Magnetization steps of spins 1/2 on a polyhedron of 6 triangles and 6 pentagons

All 14 sites have spin s = 1/2. H = Σ J Sᵢ·Sⱼ over 24 bonds:
J = 1 on the path 1–2–…–14, 1–7, 1–9, 2–5, 3–5, 3–10, 4–14, 6–13, 7–9, 8–12, 11–13, 11–14
Bound the lowest energy E(S) of each total spin. With M the total Sᶻ, which M are provably the ground state's in H − hM?

Bounds on E(S) are rounded outwards (lower ones down, upper ones up). Gaps, steps and percentages come from the printed numbers.

The polarized state has E(7) = 24×0.25 = 6. A magnon Σ uᵢS⁻ᵢ lowers this by ε if εuᵢ = Σⱼ J sⱼ(uᵢ − uⱼ). Here Σⱼ J sⱼ is 1.5 on {1,2,4,6,8,10,12,14} and 2 on {3,5,7,9,11,13}, which leads to ε(ε − 1/2)²(ε − 1)(ε − 2)(ε − 5/2)²(ε − 3)(ε² − 4ε + 7/2)³ = 0. The largest ε is 3. Magnons are bosons whose hard cores and SᶻSᶻ repulsion (J > 0) only raise the energy, so E(7 − k) ≥ 6 − 3k, and ε is the saturation field. A mode with this ε has u = 1 on {3,6,9,11} and −1 on {5,7,10,13}, and 0 elsewhere.

For S = 3, split H − (15/8)M into solvable pieces, whose minima add up to a lower bound. S(A) sums the spins on the sites A, and a ⊗ b → c gives the sizes of two spins and of their sum. M′ is a piece's own M:
  S₁·S₂ − M′ is least at 1/2 ⊗ 1/2 → 0: −3/4 − 1×0 = −3/4; likewise S₄·S₁₄ and S₈·S₁₂
  (5/8) S₃·S₁₀ − (5/8)M′ is least at 1/2 ⊗ 1/2 → 0: (5/8)×(−3/4) − (5/8)×0 = −15/32; likewise S₅·S₆, S₆·S₇, S₆·S₁₃, S₉·S₁₀ and S₁₀·S₁₁
  (3/8) S₆·S(5,7,13) is least at 1/2 ⊗ 3/2 → 1: (3/8)×(−5/4) = −15/32; likewise S₁₀·S(3,9,11)
  (1/4) S(1,7,9)² − (3/8)M′ is least at spin 1/2: (1/4)×(3/4) − (3/8)×(1/2) = 0; likewise S(2,3,5)², S(3,4,5)², S(7,8,9)², S(11,12,13)² and S(11,13,14)²
  (1/2) S(1,8)·S(7,9) − (1/2)M′ is least at 1 ⊗ 1 → 0: (1/2)×(−2) − (1/2)×0 = −1; likewise S(2,4)·S(3,5) and S(11,13)·S(12,14)
Bonds in several pieces get their full J: 2×1/2 = 1 on 1–7, 3–5; 5/8 + 3/8 = 1 on 3–10 (and bonds equivalent by symmetry). The pieces' fields total 1 + 1/2 + 3/8 = 15/8 on 1, 2, 4, 8, 12, 14; 5/8 + 1/2 + 2×3/8 = 15/8 on 3, 5, 7, 9, 11, 13; 3×5/8 = 15/8 on 6, 10. Subtract the squares' s(s+1) terms, 27/8. The sum is −3×3/4 − 6×15/32 − 2×15/32 − 3×1 − 27/8 = −99/8, so at M = S, E(S) ≥ −99/8 + (15/8)S.

A moment bound minimizes ⟨H⟩ requiring only ⟨O†O⟩ ≥ 0 for spin polynomials O of a given degree (at degree 3, scalars and vectors on connected sites), and that S² acts as S(S+1) in the moments used. From degree 2 it also uses two facts about a sector's lowest state: ⟨[H, Sᵢ·Sⱼ×Sₖ]⟩ = 0, and ⟨[O, [H, O]]⟩ ≥ 0 for O = Σ c Sᵢ·Sⱼ. At S = 3 the sizes are 14 (<0.1 s), 306 (0.6 s) and 1062 (2 s) moments. Certified bounds on E(S), with the pieces retuned for each S:
S | multiplets | magnons ≥ | pieces ≥ | degree 1 ≥ | degree 2 ≥ | degree 3 ≥ | trial ≤
6 | 13 | 3.000 | 2.775 | −3.354 | 2.944 | 2.999 | 3.000
5 | 77 | 0.000 | −0.450 | −5.715 | 0.039 | 0.242 | 0.286
4 | 273 | −3.000 | −3.675 | −7.665 | −2.452 | −2.248 | −2.043
3 | 637 | −6.000 | −6.750 | −9.204 | −4.410 | −4.248 | −4.001
2 | 1001 | −9.000 | −8.500 | −10.335 | −5.819 | −5.693 | −5.316
1 | 1001 | −12.000 | −8.500 | −11.068 | −6.670 | −6.541 | −6.362
0 | 429 | −15.000 | −8.500 | −11.424 | −6.975 | −6.755 | −6.612

Relative to the spectrum's width, about 6 + 6.612 = 12.612, the worst gaps to the trial energies are 67% for magnons (at S = 0), 25% for pieces (at S = 2), 50% for degree 1 (at S = 6), 4.0% for degree 2 (at S = 2) and 3.0% for degree 3 (at S = 2).

M = S is lowest wherever its trial energy − hS is below the lower bound − hS′ of every other spin S′. That proves these steps below saturation:
  M = 0 between h = 0 and −6.541 + 6.612 = 0.071
  M = 1 between h = −6.362 + 6.755 = 0.393 and −5.693 + 6.362 = 0.669
  M = 3 between h = −4.001 + 5.693 = 1.692 and −2.248 + 4.001 = 1.753
  M = 4 between h = −2.043 + 4.248 = 2.205 and 0.242 + 2.043 = 2.285
  M = 5 between h = 0.286 + 2.248 = 2.534 and 3 − 0.286 = 2.714
  M = 6 between h = 3 − 0.242 = 2.758 and 6 − 3 = 3
The widest of these, at 1/7 of the full M, spans 9.2% of the saturation field. The table leaves M = 2 undecided.